The hyperfine ground state of a vacancy with 12 nuclei

A spin 1/2, S₁, has H = Σ A S₁·I (model values, MHz) with 3 × ¹¹B (I = 3/2, A = 40), 3 × ¹¹B (I = 3/2, A = 30), 3 × ¹⁴N (I = 1, A = 10) and 3 × ¹¹B (I = 3/2, A = −60). Bound the lowest energy E₀.

Bounds are rounded outwards (lower ones down, upper ones up), term by term in the sums for δ. Errors come from the printed bounds.

E₀ is at least the sum of the minima of H's parts, and for spins a ≤ b a dot product lies between −a(b+1) and ab. Nucleus by nucleus, E₀ ≥ −3×40×(1/2)×(3/2 + 1) − 3×30×(1/2)×(3/2 + 1) − 3×10×(1/2)×(1 + 1) − 3×60×(1/2)×(3/2) = −427.5.

Call the groups' total spins S₂ to S₅. A star of bonds has no sign problem, so by Perron–Frobenius the ground state has each at its largest size, K = 3×3/2 = 9/2 for S₂, 3×3/2 = 9/2 for S₃, 3×1 = 3 for S₄ and 3×3/2 = 9/2 for S₅. Lieb–Mattis gives its total spin, S = |9/2 + 9/2 + 3 − 9/2 − 1/2| = 7. The collinear state gives E₀ ≤ −(1/2)×(40×9/2 + 30×9/2 + 10×3 + 60×9/2) = −307.5, and group by group E₀ ≥ −40×(1/2)×(9/2 + 1) − 30×(1/2)×(9/2 + 1) − 10×(1/2)×(3 + 1) − 60×(1/2)×(9/2) = −347.5.

Slice the couplings into nested layers, each with one coupling to a sum of spins S(…):
  10 S₁·S₂ ≥ −10×(1/2)×(9/2 + 1) = −27.5
  20 S₁·S(2,3) ≥ −20×(1/2)×(9 + 1) = −100
  10 S₁·S(2,3,4) ≥ −10×(1/2)×(12 + 1) = −65
  −60 S₁·S₅ ≥ −60×(1/2)×(9/2) = −135
So E₀ ≥ −327.5.

The negative couplings give at least −135, and the positive ones can be treated better. For spin 1/2 and A > 0 the ground state has every group up and the central spin down, mixed with single flip-flops. Its energy is −ΣAK/2 − δ, where the secular equation reads δ = Σ A²K/(2ΣAK + 2δ − A). Here 2ΣAK = 690 and A²K = 40²×9/2 = 7200, 30²×9/2 = 4050, 10²×3 = 300. The right side falls with δ, so upper and lower bounds alternate, starting from half the largest A:
  δ ≤ 20 gives δ ≥ 7200/690 + 4050/700 + 300/720 ≥ 10.43 + 5.78 + 0.41 = 16.62
  δ ≥ 16.62 gives δ ≤ 7200/683.24 + 4050/693.24 + 300/713.24 ≤ 10.54 + 5.85 + 0.43 = 16.82
  δ ≤ 16.82 gives δ ≥ 7200/683.64 + 4050/693.64 + 300/713.64 ≥ 10.531 + 5.838 + 0.42 = 16.789
  δ ≥ 16.789 gives δ ≤ 7200/683.578 + 4050/693.578 + 300/713.578 ≤ 10.533 + 5.84 + 0.421 = 16.794
So E₀ ≥ −135 − (690/4 + 16.794) = −324.294.

From above, couple spins of sizes a and b to c (a ⊗ b → c), step by step. In a coupled state Sᵢ acts as gᵢS(X) (projection theorem), with g = 1 at first. Joining X to Y adds the energy G times the product S(X)·S(Y), where G = Σ A gᵢgⱼ over the bonds between them:
  Align S(1,5) to 5: g = 1/10 for spin 1/2 and 9/10 for spin 9/2, inner bonds −60×2.25 = −135.
  Align S(2,3) to 9: g = 1/2.
  S(1,5) with S(2,3), 5 ⊗ 9 → 4: product (20 − 30 − 90)/2 = −50, G = 40×(1/10)×(1/2) + 30×(1/10)×(1/2) = 3.5, energy −175; g scales by (30 − 50)/20 = −1 and 2.
  S(1,2,3,5) with S₄, 4 ⊗ 3 → 7: product (56 − 20 − 12)/2 = 12, G = 10×(−1/10) = −1, energy −12.
So E₀ ≤ −135 − 175 − 12 = −322, with S = 7.

Diagonalizing 473 states certifies −323.85 ≤ E₀ ≤ −323.84 MHz. Measured from the upper end, and relative to the 16.34 that it gains below the collinear state, the errors are 634% for nuclei, 145% for groups, 22% for layers, 2.8% for δ and 11% for the coupled state. At total Sᶻ = 7, ⟨Sᶻ⟩ ≈ −0.428 for S₁, 4.148 for S₂, 4.218 for S₃, 2.946 for S₄ and −3.883 for S₅, which add up to it apart from rounding.